Moment hierarchy for the spin-1/2 Heisenberg model on a modulated body-centred cubic lattice, J = (0.2, 1)

Spins 1/2 sit on an infinite body-centred cubic lattice with a periodic pattern of couplings. Its 3D cell has four sites (A1 to A4), and A2(1,0,0) is A2 shifted by (1,0,0) cells. Each cell's 16 bonds form two symmetry classes:
class 1, J₁ = 0.2: A1–A2, A1–A2(1,0,0), A1–A4, A1–A4(−1,0,0), A2–A3, A2–A3(−1,0,0), A3–A4, A3–A4(−1,0,0) (making one-dimensional strands)
class 2, J₂ = 1: A1–A2(0,0,1), A1–A2(1,0,1), A1–A4(0,1,0), A1–A4(−1,1,0), A2–A3(0,1,0), A2–A3(−1,1,0), A3–A4(0,0,−1), A3–A4(−1,0,−1) (making one-dimensional strands)
H = Σ J Sᵢ·Sⱼ counts each bond once, with ħ = 1. Bound the ground-state energy per site, e.

Bounds and proved ranges are rounded outwards (lower ends down, upper ends up), and a tiny safety margin can shift even round values. Gaps and percentages come from the printed numbers.

Let c₁, c₂ be the means of ⟨S·S⟩ over each class. Then e = 0.4 c₁ + 2c₂. Squares give a first bound. Their four-spin terms cancel by S×S = iS, and an unbonded pair is given its extreme S·S.
Let S be A1's spin, and L₁ the sum over A2, A2(1,0,0), A4, A4(−1,0,0) and L₂ the sum over A2(0,0,1), A2(1,0,1), A4(0,1,0), A4(−1,1,0). For U = −3.25 S − 0.09 L₁ − 0.5 L₂ + iS×(0.17 L₁ + L₂) and V = 1.63 + S·(0.17 L₁ + L₂),
  0 ≤ U†·U + V² = 10.578775 + 2.1847 S·L₁ + 11.01 S·L₂ + 0.029775 L₁² + 0.345 L₁·L₂ + L₂².
On average S·L₁ = 4c₁, S·L₂ = 4c₂, L₁² ≤ 6, L₁·L₂ ≤ 4 and L₂² ≤ 6, so 8.7388 c₁ + 44.04 c₂ ≥ −18.137425.
Multiplying by 0.04541 gives e ≥ −0.82363 + R, with the remainder R = 0.00318 c₁ + 0.00015 c₂ (rounded away from zero). Since c₁ ≥ −3/4 and c₂ ≥ −3/4, R ≥ −0.0025. So e ≥ −0.8262.

Any state bounds e from above. These repeat a unit along the given cell vectors, perhaps with commuting or disjoint gates on top, so that interval arithmetic can evaluate them on the infinite lattice.
optimized unit | repeated by | e ≤
four unentangled spins | (1,0,0) (0,1,0) (0,0,1) | −0.6 + 10⁻⁶
four spins with 16 commuting gates exp(−iθSᶻSᶻ), one a bond, in local axes | (1,0,0) (0,1,0) (0,0,1) | −0.7206
one 16-site cluster | (2,1,−1) (1,0,1) (1,−1,0) | −0.7209
one 16-site cluster joined by one 4-site gate | (1,1,−1) (1,0,1) (1,−1,−1) | −0.7393

The matrix ⟨P†Q⟩ over any list of operators is positive semidefinite in every state. A ground state averaged over symmetries keeps its energy, so entries can be equated under translations and 16 point operations, and many vanish or coincide by spin symmetries and time reversal. Optimizing over the remaining entries, or moments, is a semidefinite program, whose dual certificate is verified in interval arithmetic. The list is centred on A1, with 1 included, and reach is the sum of an operator's sites' distances from the centre, in bonds. For example, with A1, A2, A2(0,0,1) as sites 0 to 2, the matrix's real part, summed over components, includes
P \ Q | S₀ | S₁ | S₂ | iS₀×S₁ | iS₀×S₂
S₀ | 3/4 | c₁ | c₂ | −c₁ | −c₂
S₁ | c₁ | 3/4 | ⟨S₁·S₂⟩ | c₁ | 0
S₂ | c₂ | ⟨S₁·S₂⟩ | 3/4 | 0 | c₂
iS₀×S₁ | −c₁ | c₁ | 0 | 3/8 − (1/2)c₁ | (1/2)⟨S₁·S₂⟩
iS₀×S₂ | −c₂ | 0 | c₂ | (1/2)⟨S₁·S₂⟩ | 3/8 − (1/2)c₂

rung | operators added (how many) | moments | e ≥ | relative gap to −0.7393 | uncertified c₁, c₂ | seconds
1 | Sᵢ to reach 1 (9) | 11 | −1.8001 | 143% | −0.75, −0.75 | <0.1
2 | Sᵢ to reach 2 (35) | 47 | −1.8001 | 143% | −0.75, −0.75 | <0.1
3 | Sᵢ·Sⱼ on bonds to reach 3 (64) | 223 | −1.1345 | 53% | −0.40, −0.49 | <0.1
4 | Sᵢ×Sⱼ on bonds to reach 1 (8) | 223 | −0.8075 | 9.2% | −0.22, −0.36 | <0.1
5 | rank-2 SᵢSⱼ on bonds to reach 1 (8) | 223 | −0.8075 | 9.2% | −0.22, −0.36 | <0.1
6 | products of spins two steps apart to reach 2 (162) | 1128 | −0.7840 | 6.0% | −0.19, −0.35 | 0.8
7 | three-spin products to reach 2 (112) | 1128 | −0.7833 | 6.0% | −0.19, −0.35 | 2
8 | Sᵢ to reach 3 (91); Sᵢ×Sⱼ on bonds to reach 3 (64); rank-2 SᵢSⱼ on bonds to reach 3 (64); three-spin products to reach 3 (336) | 3933 | −0.7667 | 3.7% | −0.18, −0.35 | 29
Rank 2 is the symmetric traceless part of the tensor product, and pairs two steps apart get all three products. Three-spin products live on connected triples, as Sᵢ(Sⱼ·Sₖ) and Sᵢ·(Sⱼ×Sₖ). The levels of a three-arm star require 2c₁ + c₂ ≥ −1.25, but rungs 1, 2 and 3 have −2.25, −2.25 and −1.29. Rung 4 has −0.80.

Starting from rung 7's −0.7833, each group of operators is either dropped or extended by one shell, and the extensions' gains were used to choose rung 8:
operators | e ≥ if dropped | next reach (how many) | moments | e ≥ if extended
Sᵢ | −0.7837 | 3 (91) | 2114 | −0.7716
Sᵢ·Sⱼ on bonds | −0.7838 | 5 (216) | 2550 | −0.7816
Sᵢ×Sⱼ on bonds | −0.7833 | 3 (64) | 2054 | −0.7726
rank-2 SᵢSⱼ on bonds | −0.7833 | 3 (64) | 2054 | −0.7833
products of spins two steps apart | −0.8034 | not run | – | –
three-spin products | −0.7840 | 3 (336) | 2054 | −0.7722
Dropping products of spins two steps apart costs most, 0.0201 or 46% of that rung's gap. Of the extensions that were run, that of Sᵢ gains most, 0.0117 or 27% of that rung's gap. Adding Sᵢ·Sⱼ on bonds gained 0.6656 at first, but only 0.0005 of that is lost by dropping them now.

Rung 8 raises the −0.8262 worked out above to −0.7667, with a separate certificate that isn't printed. So −0.7667 ≤ e ≤ −0.7393, which is 0.1393 to 0.1667 below the unentangled state's −0.6. Quantum Monte Carlo on 1152 sites at temperature 1/40 gives an uncertified −0.7474 ± 0.0002, 70% of the way from the lower bound to the upper. Minimizing and maximizing a mean under rung 7 and e ≤ −0.7393 bounds it too.
symmetry-averaged mean | rung 8, uncertified | best trial state | proved range
c₁ | −0.183 | −0.165 | −0.289 to −0.013
c₂ | −0.347 | −0.337 | −0.367 to −0.311
S·S on A1–A3 (2 steps) | 0.163 | not run | ≥ −0.205
S·S on A1–A1(1,0,0) (2 steps) | 0.222 | not run | ≥ 0.127
S·S on A1–A2(−1,0,0) (3 steps) | −0.169 | not run | −0.369 to 0.124
S·S on A1–A2(0,1,0) (3 steps) | −0.169 | not run | ≥ −0.348
S·S on A1–A1(2,0,0) (4 steps) | 0.226 | not run | not run

At other values of J₁, rung 7 and a state with commuting gates, its repeating unit and angles chosen afresh for each row, give these bounds, beside the rung's uncertified means:
J₁ | e ≥ | e ≤ | relative gap | c₁ | c₂ | S·S on A1–A3
−0.4 | −0.8544 | −0.8003 | 6.8% | 0.20 | −0.35 | 0.20
−0.2 | −0.7792 | −0.7172 | 8.6% | 0.17 | −0.36 | 0.17
0 | −0.7340 | −0.6394 | 15% | 0.00 | −0.37 | −0.01
0.4 | −0.8715 | −0.8131 | 7.2% | −0.24 | −0.34 | 0.21
0.6 | −0.9742 | −0.9140 | 6.6% | −0.27 | −0.33 | 0.23
1 | −1.2041 | −1.1324 | 6.3% | −0.30 | −0.30 | 0.24